Stark shift of propargylphosphine at 150 kV/cm

Treat propargylphosphine (SMILES C#CCP), with the dihedral C–C–P–(lone pair) near 180°, as a rigid rotor with principal axes a, b and c, ignoring nuclear spin and any torsion or inversion (whose tunnelling can average away a component of a real dipole). Its calculated dipole (B3LYP/def2-SVPD) is 0.26 D along the a axis and 0.19 D along the b axis. With no angular momentum about the field, a state is a function of the field's direction n = (x, y, z) in the frame (a, b, c). In GHz, with its rounded rotational constants, a coupling of 0.5034 per D·kV/cm and L = −i n×∇ on the unit sphere,

H = 20.3 L_x² + 2.87 L_y² + 2.61 L_z² − 19.6x − 14.3y.

Bound its lowest eigenvalue E, and how well 150 kV/cm orients the dipole. All claims are about this model, not about experiment.

Bounds, including derived ones and any figure marked "at least", are rounded outwards (lower ones down, upper ones up), and the field term's minimum is rounded down. Gaps and percentages come from the printed bounds.

The field term alone gives E ≥ −24.2622. To use the kinetic energy, take Barta's bound E ≥ min Hψ/ψ with ψ = exp(k·n). The linear part of this local energy is (5.48k_x − 19.6)x + (22.91k_y − 14.3)y, when k_z = 0, and the rest is −20.3(n×k)_x² − 2.87(n×k)_y² − 2.61(n×k)_z². Cancelling the linear part, with k ≈ (3.58, 0.624, 0), proves E ≥ −44.7, worse than before. The better choice k = (1.3, 0.43, 0) has

Hψ/ψ ≈ −12.476x − 4.449y − 0.483x² + 2.918xy − 4.411y² − 8.604z².

Add 8.61(x² + y² + z² − 1), which is zero, and complete the squares:

8.127(x + 0.1795y − 0.7675)² + 3.937(y − 0.2805)² + 0.00623z² − 13.708.

Done in exact fractions, this gives E ≥ −13.71.

From above, k = (1.7, 0.5, 0) has |⟨n⟩| = coth 2|k| − 1/(2|k|) = 0.7195052, with |k| = 1.772005, and energy (0.7195052/1.772005)(2.74·1.7² + 11.455·0.5² − 19.6·1.7 − 14.3·0.5). Hence E ≤ −12.054.

For a convergent ladder, keep the spherical harmonics up to J, and within the rest replace the field term by its minimum, about −24.2622. That lowers H and leaves only shell J + 1 coupled; higher shells lie above 2.61(J + 2)(J + 3) − 24.2622. At J = 0 the coupled levels solve E = −19.6²/[3(−18.78 − E)] − 14.3²/[3(−1.35 − E)], the rest of shell 1 lies at −1.09, and the bound is the least of all these.

J | lower | Ritz (upper) | gap/|E| | time
0 | −25 | 0 | 206% | 6 ms
1 | −16.4 | −10.2 | 51% | 6 ms
2 | −12.27 | −11.96 | 2.6% | 6 ms
3 | −12.1245 | −12.1169 | 0.063% | 9 ms
4 | −12.122312 | −12.122213 | 0.00082% | 8 ms
5 | −12.122292 | −12.122291 | 8.2×10⁻⁶% | 10 ms

So the exponentials miss E by 13% from below and 0.56% from above, and the ladder passes them at J = 2 and J = 3. Second-order perturbation theory, −(19.6²/5.48 + 14.3²/22.91)/3 = −26.3, is too low by at least 14. Harmonic libration about the field, with quanta 11.25 and 20.81, gives half their sum less 24.2622, or −8.23, too high by at least 3.8. Taken alone, the dipole along a gives [−10.666, −10.665] and the dipole along b gives [−2.7843, −2.7842]; their sum is too low by at least 1.3.

E is concave in the field, and its slope against the relative field is −√(19.6² + 14.3²)⟨cos⟩, for the angle between dipole and field. At 148.5 and 151.5 kV/cm it is at least −11.95713 and −12.28781, against at most −12.12229 midway. So (−11.95713 + 12.12229)/0.01 ≤ √(19.6² + 14.3²)⟨cos⟩ ≤ (−12.12229 + 12.28781)/0.01, and for propargylphosphine ⟨cos⟩ lies in [0.6807, 0.6823]. The last Ritz state has ⟨n⟩ = (0.695, 0.204, 0), uncertified, for a dipole along (0.808, 0.589, 0). The next eigenvalue of this H, 5.48 above E without a field, lies in [3.489586, 3.489643] by the last row's matrices, which is 15.6118 to 15.6120 above it.

Gaps and ratios use the printed bounds unless stated. Intermediate decimals and uncertified values are each rounded from full precision. The comparisons with E use the table's best bounds, which are tighter than the worked exponentials'.